# A lower bound from local energies: one C–C π bond and one C–H σ bond of vinylborane with the three bonds at C1 in one plane

Vinylborane (C₂H₅B, SMILES C=CB, with its heavy atoms numbered from the left), with the three bonds at C1 in one plane. Bond lengths in Å: C1–C2 1.34; C1–H5 1.08. We keep 4 electrons in 4 atom-centred combinations of RHF/def2-SVP orbitals, and freeze the other 18. They are 1 = sp(C1→H5), 2 = s(H5), 3 = p(C1), 4 = p(C2). Only the Coulomb integrals (pp|qq) and the larger exchange integrals (pq|pq) are kept, and the mean field of the others is included in h.

H = Σ h_pq E_pq + ½ Σ (pq|rs) (E_pq E_rs − δ_qr E_ps), where E_pq = a†_p↑ a_q↑ + a†_p↓ a_q↓. It is defined by these rounded integrals, in units of 10 millihartree, with h_pq = h_qp and (pq|rs) = (qp|rs) = (rs|pq). Any others are zero.
h11 = −187, h22 = −146, h33 = −163, h44 = −126, h12 = −41, h34 = −16
(11|11) = 82, (11|22) = 51, (11|33) = 60, (11|44) = 31, (22|22) = 80, (22|33) = 37, (22|44) = 23, (33|33) = 58, (33|44) = 33, (44|44) = 59
(13|13) = 6

Proved bounds are rounded outwards, and the gaps between them come from the printed numbers. Means, estimates and other approximate numbers below are rounded one at a time, so a list of them can miss its exact total in the last digit, and one that shows as zero may just be small. The bounds and gains that are used to compare choices come from unrounded coefficients, so a proof with rounded ones can differ from them. Choices that are combined are tuned again together, so their gains do not simply add.

The aim is to bound the lowest energy E with two up and two down electrons from below, using only a guess at the sizes of the ground state's amplitudes.

## A trial state

For an upper bound use a Gutzwiller state ψ. Start from the determinant with these molecular orbitals, given as unnormalized combinations of orbitals 1 to 4:
two electrons in each of (20, 17, 0, 0) and (0, 0, 9, 10)
Expand it in occupations of the original orbitals, and multiply each term by g_p for every doubly occupied p, with g = (0.85, 0.85, 0.7, 0.7).
Let z1 be the number of electrons in orbital 1 minus one, m1 its up electrons minus its down electrons, and so on. Summing exactly over the determinants of ψ gives, after rounding,
⟨z⟩ ≈ (0.14, −0.14, −0.07, 0.07)
⟨z²⟩ ≈ (0.43, 0.43, 0.33, 0.33)
The off-diagonal elements of h contribute −110.22 to its energy and the rest of H −370.44, both rounded up, so E ≤ −480.66.

## One square for each pair of determinants

Choose any positive number u_I for each determinant I. If H connects I and J by the element t, take the vector v = u_J |I⟩ ± u_I |J⟩, with the sign of t. The nonnegative operator |t| v v†/(u_I u_J) has that same element, and has |t| u_J/u_I and |t| u_I/u_J on its diagonal. Subtracting one of these for every such pair leaves a diagonal operator, with the values
e_I = H_II − Σ_J |H_IJ| u_J/u_I, summed over J ≠ I.
So E is at least the lowest of these local energies, which is Barta's inequality. The off-diagonal elements of H are the h_pq, for an electron that moves between p and q, and the exchange integrals (pq|pq), for two opposite spins that change places or a pair that moves. Measure the local energies from −393, the lowest H_II, and write a determinant by what each orbital holds.

Taking every u = 1 gives Gershgorin's bound.

The lowest local energies are those of these determinants, and of any with the same sum:
|↑↓↑↓⟩: 0 − 2·41 − 2·16 = −114
|↑↓↓↑⟩: 6 − 2·41 − 2·16 − 6 = −114
|20↑↓⟩: 21 − 2·41 − 2·16 = −93
So E ≥ −393 − 114 = −507. The mean local energy, weighted by u², is about −44.08.
That mean is the energy of u itself when the signs are ignored, so no choice of u can give a bound above it.

## Improving the guess

Raising u for a determinant raises its own local energy and lowers its neighbours'. So u should grow where the local energy is lowest. Take u to be a product of factors g^f, like a Jastrow factor, where each f is a simple function of the occupations. These are the families to try:
- each orbital's charge: z1, z2, z3, z4
- Gutzwiller factors: z1², z2², z3², z4²
- spins across the strong hops: m1 m2, m3 m4
- charges across the strong hops: z1 z2, z3 z4
- both ends of a strong hop charged: z1² z2², z3² z4²
- other pairs of charges: z1 z3, z1 z4, z2 z3, z2 z4
- other coupled spins: m1 m3
A family is promising if it accounts for much of the variation in the local energy. So each round shows the share of its variance, weighted by u², that a least-squares fit gains from the family. But the bound depends only on the lowest local energies, so a family helps only if it tells those determinants from their neighbours. The last column is the lowest local energy with that family added, when all the g are tuned to make it highest (computed, not proved). We take the best by that column, for up to four rounds. After each choice we tune the g with a preference for values near 1, round them, and then adjust them in steps of 0.01 to raise the bound. That preference, as well as the rounding, can leave the bound below the value in the table.

## Round 1

| family | share of the variance | lowest local energy |
| --- | --- | --- |
| each orbital's charge | 4% | −114.0 |
| Gutzwiller factors | 18% | −101.7 |
| spins across the strong hops | 51% | −101.7 |
| charges across the strong hops | 37% | −102.9 |
| both ends of a strong hop charged | 0% | −101.7 |
| other pairs of charges | 69% | −114.0 |
| other coupled spins | 7% | −114.0 |

Take Gutzwiller factors. Tuning, rounding and adjusting the g gives
u = 0.95^(z1²) · 0.94^(z2²) · 0.95^(z3²) · 0.94^(z4²)

The lowest local energies are those of these determinants, and of any with the same sum, where the ratios are shown rounded:
|↑↓↑↓⟩: 0 − 114·0.893 ≈ −101.80
|↑↓↓↑⟩: 6 − 114·0.893 − 6·1.000 ≈ −101.80
|2002⟩: 32 − 114·1.1198 − 6·1.0000 ≈ −101.66
So E ≥ −393 − 101.81 = −494.81. The mean local energy, weighted by u², is about −46.16.

## Round 2

| family | share of the variance | lowest local energy |
| --- | --- | --- |
| each orbital's charge | 4% | −96.1 |
| spins across the strong hops | 44% | −101.7 |
| charges across the strong hops | 55% | −99.2 |
| both ends of a strong hop charged | 18% | −101.7 |
| other pairs of charges | 56% | −94.2 |
| other coupled spins | 9% | −101.7 |

Take other pairs of charges. Tuning, rounding and adjusting the g gives
u = 0.94^(z1²) · 0.94^(z2²) · 0.83^(z3²) · 0.83^(z4²) · 1.5^(z1 z3) · 1.58^(z1 z4) · 1.58^(z2 z3) · 1.5^(z2 z4)

The lowest local energies are those of these determinants, and of any with the same sum, where the ratios are shown rounded:
|↑↓↑↓⟩: 0 − 82·0.8836 − 32·0.6889 ≈ −94.50
|↑↓↓↑⟩: 6 − 82·0.8836 − 32·0.6889 − 6·1.0000 ≈ −94.50
|2002⟩: 32 − 82·1.0200 − 32·1.3083 − 6·0.1605 ≈ −94.47
So E ≥ −393 − 94.5 = −487.5. The mean local energy, weighted by u², is about −61.56.

## Round 3

| family | share of the variance | lowest local energy |
| --- | --- | --- |
| each orbital's charge | 5% | −89.7 |
| spins across the strong hops | 53% | −94.2 |
| charges across the strong hops | 0% | −94.2 |
| both ends of a strong hop charged | 1% | −94.2 |
| other coupled spins | 13% | −94.2 |

Take each orbital's charge. Tuning, rounding and adjusting the g gives
u = 0.91^(z1²) · 0.91^(z2²) · 0.83^(z3²) · 0.83^(z4²) · 1.5^(z1 z3) · 1.57^(z1 z4) · 1.57^(z2 z3) · 1.5^(z2 z4) · 1.07^(z1) · 0.96^(z2) · 0.98^(z3) · 1.03^(z4)

The lowest local energies are those of these determinants, and of any with the same sum, where the ratios are shown rounded:
|↑↓↑↓⟩: 0 − 41·0.9230 − 41·0.7430 − 16·0.7240 − 16·0.6555 ≈ −90.38
|↑↓↓↑⟩: 6 − 41·0.9230 − 41·0.7430 − 16·0.7240 − 16·0.6555 − 6·1.0000 ≈ −90.38
|2002⟩: 32 − 82·0.9890 − 32·1.2607 − 6·0.1381 ≈ −90.27
So E ≥ −393 − 90.38 = −483.38. The mean local energy, weighted by u², is about −61.93.

## Round 4

| family | share of the variance | lowest local energy |
| --- | --- | --- |
| spins across the strong hops | 52% | −89.7 |
| charges across the strong hops | 0% | −89.7 |
| both ends of a strong hop charged | 1% | −89.7 |
| other coupled spins | 12% | −89.7 |

None of these beats the previous table's best by more than 2 millihartree, so stop.

## Where the slack is

The bound is about 2.72 below the upper bound. In ψ the squares account for 1.54 of that, and local energies above the lowest for 1.18. A perfect u would give about −481.01 (computed, not proved), which is the lowest energy if every off-diagonal element of H is made negative. That is E itself, to these digits, so the fermions' signs cost nothing here.

## Result

So −483.38 ≤ E ≤ −480.66 is proved for this Hamiltonian. The window is 2.72 wide (about 27 millihartree). Diagonalizing in floating point gives E ≈ −481.01, which isn't part of the proof.

# The same method for one C–C π bond and one C–H σ bond of vinylborane with the three bonds at C1 each 32° out of plane

Vinylborane (C₂H₅B, SMILES C=CB, with its heavy atoms numbered from the left), with the three bonds at C1 each 32° out of plane. Bond lengths in Å: C1–C2 1.33; C1–H5 1.08. We keep 4 electrons in 4 atom-centred combinations of RHF/def2-SVP orbitals, and freeze the other 18. They are 1 = sp(C1→H5), 2 = s(H5), 3 = sp(C1), 4 = p(C2). Only the Coulomb integrals (pp|qq) and the larger exchange integrals (pq|pq) are kept, and the mean field of the others is included in h.

H = Σ h_pq E_pq + ½ Σ (pq|rs) (E_pq E_rs − δ_qr E_ps), where E_pq = a†_p↑ a_q↑ + a†_p↓ a_q↓. It is defined by these rounded integrals, in units of 10 millihartree, with h_pq = h_qp and (pq|rs) = (qp|rs) = (rs|pq). Any others are zero.
h11 = −186, h22 = −148, h33 = −167, h44 = −127, h12 = −39, h13 = −5, h14 = −6, h23 = 5, h34 = 15
(11|11) = 80, (11|22) = 49, (11|33) = 57, (11|44) = 33, (22|22) = 80, (22|33) = 35, (22|44) = 27, (33|33) = 60, (33|44) = 32, (44|44) = 61
(13|13) = 5

The aim is to bound the lowest energy E with two up and two down electrons from below, using only a guess at the sizes of the ground state's amplitudes.

## A trial state

For an upper bound use a Gutzwiller state ψ. Start from the determinant with these molecular orbitals, given as unnormalized combinations of orbitals 1 to 4:
two electrons in each of (19, 20, 1, 2) and (−1, 0, −18, 20)
Expand it in occupations of the original orbitals, and multiply each term by g_p for every doubly occupied p, with g = (1, 0.7, 0.9, 0.45).
Summing exactly over the determinants of ψ gives, after rounding,
⟨z⟩ ≈ (0.10, −0.11, 0.14, −0.13)
⟨z²⟩ ≈ (0.42, 0.42, 0.32, 0.31)
The off-diagonal elements of h contribute −104.11 to its energy and the rest of H −378.18, both rounded up, so E ≤ −482.29.

## One square for each pair of determinants

The off-diagonal elements of H are the h_pq, for an electron that moves between p and q, and the exchange integrals (pq|pq), for two opposite spins that change places or a pair that moves. Measure the local energies from −400, the lowest H_II, and write a determinant by what each orbital holds.

Taking every u = 1 gives Gershgorin's bound.

The lowest local energies are those of these determinants, and of any with the same sum:
|↑↓↑↓⟩: 0 − 2·39 − 2·15 − 2·6 − 2·5 = −130
|↑↓↓↑⟩: 5 − 2·39 − 2·15 − 3·5 = −118
|↑↓20⟩: 20 − 2·39 − 2·15 − 2·5 − 6 = −104
So E ≥ −400 − 130 = −530. The mean local energy, weighted by u², is about −60.81.

## Improving the guess

Take u to be a product of factors g^f, like a Jastrow factor, where each f is a simple function of the occupations. These are the families to try:
- each orbital's charge: z1, z2, z3, z4
- Gutzwiller factors: z1², z2², z3², z4²
- spins across the strong hops: m1 m2, m3 m4
- charges across the strong hops: z1 z2, z3 z4
- both ends of a strong hop charged: z1² z2², z3² z4²
- other pairs of charges: z1 z3, z1 z4, z2 z3, z2 z4
- other coupled spins: m1 m3, m1 m4, m2 m3
The last column is the lowest local energy with that family added, when all the g are tuned to make it highest (computed, not proved).

## Round 1

| family | share of the variance | lowest local energy |
| --- | --- | --- |
| each orbital's charge | 8% | −130.0 |
| Gutzwiller factors | 25% | −106.8 |
| spins across the strong hops | 48% | −102.6 |
| charges across the strong hops | 29% | −111.8 |
| both ends of a strong hop charged | 1% | −111.8 |
| other pairs of charges | 66% | −119.9 |
| other coupled spins | 17% | −118.9 |

Take spins across the strong hops. Tuning, rounding and adjusting the g gives
u = 0.86^(m1 m2) · 0.72^(m3 m4)

The lowest local energies are those of these determinants, and of any with the same sum, where the ratios are shown rounded:
|↑↓20⟩: 20 − 94·0.860 − 30·1.389 ≈ −102.51
|20↑↓⟩: 21 − 78·1.1628 − 46·0.7200 ≈ −102.82
|2020⟩: 52 − 78·1.16279 − 30·1.38889 − 22·1.00000 ≈ −102.36
So E ≥ −400 − 102.82 = −502.82. The mean local energy, weighted by u², is about −71.08.

## Round 2

| family | share of the variance | lowest local energy |
| --- | --- | --- |
| each orbital's charge | 10% | −100.8 |
| Gutzwiller factors | 4% | −100.7 |
| charges across the strong hops | 40% | −98.5 |
| both ends of a strong hop charged | 0% | −98.5 |
| other pairs of charges | 54% | −97.9 |
| other coupled spins | 1% | −100.3 |

Take other pairs of charges. Tuning, rounding and adjusting the g gives
u = 0.87^(m1 m2) · 0.72^(m3 m4) · 1.46^(z1 z3) · 1.61^(z1 z4) · 1.57^(z2 z3) · 1.76^(z2 z4)

The lowest local energies are those of these determinants, and of any with the same sum, where the ratios are shown rounded:
|↑↓↑↓⟩: 0 − 78·0.870 − 30·0.720 − 12·0.389 − 10·0.399 ≈ −98.12
|↑↓20⟩: 20 − 30·1.3889 − 39·0.8844 − 39·0.8558 − 6·0.5959 − 5·0.5404 − 5·0.4943 ≈ −98.28
|0022⟩: 61 − 12·4.1371 − 10·4.0343 − 10·3.6904 − 5·6.3893 ≈ −97.84
So E ≥ −400 − 98.29 = −498.29. The mean local energy, weighted by u², is about −81.73.

## Round 3

| family | share of the variance | lowest local energy |
| --- | --- | --- |
| each orbital's charge | 33% | −90.9 |
| Gutzwiller factors | 3% | −95.8 |
| charges across the strong hops | 3% | −95.8 |
| both ends of a strong hop charged | 4% | −94.3 |
| other coupled spins | 4% | −95.0 |

Take each orbital's charge. Tuning, rounding and adjusting the g gives
u = 0.81^(m1 m2) · 0.66^(m3 m4) · 1.08^(z1 z3) · 1.66^(z1 z4) · 1.66^(z2 z3) · 2.4^(z2 z4) · 1.03^(z1) · 0.92^(z2) · 1.13^(z3) · 0.93^(z4)

The lowest local energies are those of these determinants, and of any with the same sum, where the ratios are shown rounded:
|20↑↓⟩: 21 − 78·1.1027 − 15·0.7543 − 15·0.5775 − 5·0.4975 − 5·0.4362 − 6·0.2483 ≈ −91.15
|2002⟩: 47 − 78·1.0373 − 30·1.7317 − 10·0.4300 − 5·0.1585 ≈ −90.95
|2020⟩: 52 − 78·1.1723 − 30·1.3257 − 12·0.5783 − 10·0.5214 ≈ −91.36
So E ≥ −400 − 91.37 = −491.37. The mean local energy, weighted by u², is about −83.99.

## Round 4

| family | share of the variance | lowest local energy |
| --- | --- | --- |
| Gutzwiller factors | 10% | −89.7 |
| charges across the strong hops | 10% | −89.7 |
| both ends of a strong hop charged | 12% | −88.3 |
| other coupled spins | 12% | −87.8 |

Take other coupled spins. Tuning, rounding and adjusting the g gives
u = 0.83^(m1 m2) · 0.66^(m3 m4) · 1.86^(z1 z3) · 1.66^(z1 z4) · 1.72^(z2 z3) · 1.43^(z2 z4) · 1.04^(z1) · 0.92^(z2) · 1.13^(z3) · 0.93^(z4) · 1.45^(m1 m3) · 1.2^(m1 m4) · 1.16^(m2 m3)

The lowest local energies are those of these determinants, and of any with the same sum, where the ratios are shown rounded:
|↑↑↓↓⟩: 5 − 5·6.457 − 6·2.140 − 5·2.193 − 5·2.152 − 6·1.711 − 5·1.823 − 5·1.453 ≈ −88.50
|0220⟩: 50 − 78·1.2688 − 30·1.1616 − 10·0.4135 − 5·0.1039 ≈ −88.47
|0022⟩: 61 − 12·4.1146 − 5·6.9053 − 10·3.3708 − 10·3.2109 ≈ −88.72
So E ≥ −400 − 88.72 = −488.72. The mean local energy, weighted by u², is about −85.62.

## Where the slack is

The bound is about 6.43 below the upper bound. In ψ the squares account for 5.17 of that, and local energies above the lowest for 1.25. Rounding accounts for the remaining 0.01. A perfect u would make all the local energies equal, and give about −486.21 (computed, not proved), which is the lowest energy if every off-diagonal element of H is made negative. The rest of the way to E is the price of ignoring the signs, which can't all be favourable around every loop of moves.

## Result

So −488.72 ≤ E ≤ −482.29 is proved for this Hamiltonian. The window is 6.43 wide (about 64 millihartree). Diagonalizing in floating point gives E ≈ −482.64, which isn't part of the proof.

# The same method for the π and unpaired electrons of the radical cation of thioacrolein

C₃H₄S⁺, the radical cation of thioacrolein (SMILES C=CC=S, with its heavy atoms numbered from the left). It lies in the xy plane. Bond lengths in Å: C1–C2 1.34; C2–C3 1.43; C3–S 1.62. We keep 5 electrons in 5 atom-centred combinations of ROHF/6-31G orbitals of the doublet, and freeze the other 32. They are 1 = pz(C3), 2 = pz(S), 3 = pz(C1), 4 = pz(C2), 5 = p(S). Only the Coulomb integrals (pp|qq) and the larger exchange integrals (pq|pq) are kept, and the mean field of the others is included in h. Off-diagonal elements of h that are smaller than 30 millihartree are dropped.

H = Σ h_pq E_pq + ½ Σ (pq|rs) (E_pq E_rs − δ_qr E_ps), where E_pq = a†_p↑ a_q↑ + a†_p↓ a_q↓. It is defined by these rounded integrals, in units of 10 millihartree, with h_pq = h_qp and (pq|rs) = (qp|rs) = (rs|pq). Any others are zero.
h11 = −173, h22 = −183, h33 = −127, h44 = −156, h55 = −184, h12 = −11, h14 = −13, h34 = −15
(11|11) = 64, (11|22) = 28, (11|33) = 20, (11|44) = 32, (11|55) = 28, (22|22) = 50, (22|33) = 13, (22|44) = 18, (22|55) = 43, (33|33) = 62, (33|44) = 33, (33|55) = 13, (44|44) = 63, (44|55) = 19, (55|55) = 48
(25|25) = 3

The aim is to bound the lowest energy E with three up and two down electrons from below, using only a guess at the sizes of the ground state's amplitudes.

## A trial state

For an upper bound use a Gutzwiller state ψ. Start from the determinant with these molecular orbitals, given as unnormalized combinations of orbitals 1 to 5:
two electrons in each of (7, 20, −3, −1, 0) and (3, 0, 5, 5, 0)
one up electron in (0, 0, 0, 0, 1)
Expand it in occupations of the original orbitals, and multiply each term by g_p for every doubly occupied p, with g = (0.7, 0.55, 0.45, 0.85, 1).
Summing exactly over the determinants of ψ gives, after rounding,
⟨z⟩ ≈ (−0.29, 0.52, −0.23, 0.00, 0.00)
⟨z²⟩ ≈ (0.43, 0.55, 0.35, 0.36, 0.00)
The off-diagonal elements of h contribute −51.776 to its energy and the rest of H −566.856, both rounded up, so E ≤ −618.63.

## One square for each pair of determinants

The off-diagonal elements of H are the h_pq, for an electron that moves between p and q, and the exchange integrals (pq|pq), for two opposite spins that change places or a pair that moves. Measure the local energies from −579, the lowest H_II, and write a determinant by what each orbital holds.

Taking every u = 1 gives Gershgorin's bound.

The lowest local energies are those of these determinants, and of any with the same sum:
|↓↑↓↑↑⟩: 0 − 2·15 − 2·13 − 2·11 = −78
|↑↓↑↓↑⟩: 3 − 2·15 − 2·13 − 2·11 − 3 = −78
|↑0↑↓2⟩: 8 − 2·15 − 2·13 − 11 − 3 = −62
So E ≥ −579 − 78 = −657. The mean local energy, weighted by u², is about −6.84.

## Improving the guess

Take u to be a product of factors g^f, like a Jastrow factor, where each f is a simple function of the occupations. These are the families to try:
- each orbital's charge: z1, z2, z3, z4, z5
- Gutzwiller factors: z1², z2², z3², z4², z5²
- each orbital's spin: m1, m2, m3, m4, m5
- spins across the strong hops: m1 m2, m1 m4, m3 m4
- charges across the strong hops: z1 z2, z1 z4, z3 z4
- both ends of a strong hop charged: z1² z2², z1² z4², z3² z4²
- other pairs of charges: z1 z3, z1 z5, z2 z4, z2 z5, z4 z5
- other coupled spins: m2 m5
The last column is the lowest local energy with that family added, when all the g are tuned to make it highest (computed, not proved).

## Round 1

| family | share of the variance | lowest local energy |
| --- | --- | --- |
| each orbital's charge | 46% | −78.0 |
| Gutzwiller factors | 21% | −67.3 |
| each orbital's spin | 1% | −76.7 |
| spins across the strong hops | 12% | −61.9 |
| charges across the strong hops | 11% | −70.8 |
| both ends of a strong hop charged | 8% | −70.8 |
| other pairs of charges | 27% | −78.0 |
| other coupled spins | 0% | −78.0 |

Take spins across the strong hops. Tuning, rounding and adjusting the g gives
u = 0.93^(m1 m2) · 0.82^(m1 m4) · 1.01^(m3 m4)

The lowest local energies are those of these determinants, and of any with the same sum, where the ratios are shown rounded:
|↓↑↑↓↑⟩: 0 − 30·1.2317 − 22·1.1341 ≈ −61.90
|↓↑↓↑↑⟩: 0 − 30·0.828 − 26·0.770 − 22·0.763 ≈ −61.65
|0202↑⟩: 23 − 26·1.220 − 30·0.990 − 22·1.075 ≈ −62.07
So E ≥ −579 − 62.07 = −641.07. The mean local energy, weighted by u², is about −8.39.

## Round 2

| family | share of the variance | lowest local energy |
| --- | --- | --- |
| each orbital's charge | 48% | −54.7 |
| Gutzwiller factors | 15% | −56.4 |
| each orbital's spin | 1% | −61.5 |
| charges across the strong hops | 13% | −50.0 |
| both ends of a strong hop charged | 4% | −51.4 |
| other pairs of charges | 24% | −49.1 |
| other coupled spins | 0% | −61.8 |

Take other pairs of charges. Tuning, rounding and adjusting the g gives
u = 0.85^(m1 m2) · 0.9^(m1 m4) · 0.69^(m3 m4) · 1.18^(z1 z3) · 1.08^(z1 z5) · 1.15^(z2 z4) · 1.07^(z2 z5) · 1.01^(z4 z5)

The lowest local energies are those of these determinants, and of any with the same sum, where the ratios are shown rounded:
|02↑↓↑⟩: 6 − 11·1.3072 − 15·0.9363 − 11·1.0588 − 13·0.6000 − 15·0.5085 ≈ −49.50
|0↑022⟩: 22 − 30·1.2160 − 13·1.1846 − 13·0.8558 − 11·0.7438 ≈ −49.19
|0202↑⟩: 23 − 30·1.0680 − 26·0.8188 − 22·0.8670 ≈ −49.40
So E ≥ −579 − 49.5 = −628.5. The mean local energy, weighted by u², is about −14.68.

## Round 3

| family | share of the variance | lowest local energy |
| --- | --- | --- |
| each orbital's charge | 52% | −44.7 |
| Gutzwiller factors | 14% | −48.1 |
| each orbital's spin | 1% | −48.7 |
| charges across the strong hops | 7% | −46.3 |
| both ends of a strong hop charged | 1% | −46.6 |
| other coupled spins | 0% | −49.0 |

Take each orbital's charge. Tuning, rounding and adjusting the g gives
u = 0.78^(m1 m2) · 0.86^(m1 m4) · 0.67^(m3 m4) · 1.45^(z1 z3) · 1.18^(z1 z5) · 0.92^(z2 z4) · 0.82^(z2 z5) · 0.91^(z4 z5) · 0.91^(z1) · 1.31^(z2) · 0.82^(z3) · 0.91^(z4) · 1.12^(z5)

The lowest local energies are those of these determinants, and of any with the same sum, where the ratios are shown rounded:
|0↑↑↓2⟩: 4 − 15·0.981 − 13·1.114 − 11·1.162 − 15·0.458 ≈ −44.85
|02↑↓↑⟩: 6 − 15·0.9919 − 11·1.0356 − 13·0.7283 − 11·0.7659 − 15·0.4526 ≈ −44.95
|200↑2⟩: 35 − 11·2.1624 − 15·1.3210 − 11·1.5993 − 13·1.2155 − 3·0.9825 ≈ −44.94
So E ≥ −579 − 44.96 = −623.96. The mean local energy, weighted by u², is about −25.60.

## Round 4

| family | share of the variance | lowest local energy |
| --- | --- | --- |
| Gutzwiller factors | 22% | −43.3 |
| each orbital's spin | 3% | −44.0 |
| charges across the strong hops | 11% | −44.7 |
| both ends of a strong hop charged | 1% | −44.7 |
| other coupled spins | 0% | −44.6 |

Take Gutzwiller factors. Tuning, rounding and adjusting the g gives
u = 0.86^(m1 m2) · 0.82^(m1 m4) · 0.67^(m3 m4) · 1.12^(z1 z3) · 1.37^(z1 z5) · 1.15^(z2 z4) · 0.8^(z2 z5) · 1.16^(z4 z5) · 0.8^(z1) · 1.34^(z2) · 0.88^(z3) · 0.97^(z4) · 1.09^(z5) · 0.95^(z1²) · 0.78^(z2²) · 0.84^(z3²) · 1.17^(z4²)

The lowest local energies are those of these determinants, and of any with the same sum, where the ratios are shown rounded:
|↓↑↑↓↑⟩: 0 − 11·1.3017 − 15·0.8851 − 15·0.7285 − 11·0.4640 ≈ −43.63
|↓↑0↑2⟩: 2 − 15·0.8933 − 13·0.9013 − 13·0.6817 − 11·0.5724 − 11·0.4770 ≈ −43.52
|02↑↓↑⟩: 6 − 15·0.935 − 11·1.142 − 11·0.768 − 13·0.592 − 15·0.464 ≈ −43.69
So E ≥ −579 − 43.7 = −622.7. The mean local energy, weighted by u², is about −24.41.

## Where the slack is

The bound is about 4.07 below the upper bound. In ψ the squares account for 2.37 of that, and local energies above the lowest for 1.70. A perfect u would give about −619.04 (computed, not proved), which is the lowest energy if every off-diagonal element of H is made negative. That is E itself, to these digits, so the fermions' signs cost nothing here.

## Result

So −622.70 ≤ E ≤ −618.63 is proved for this Hamiltonian. The window is 4.07 wide (about 41 millihartree). Diagonalizing in floating point gives E ≈ −619.04, which isn't part of the proof.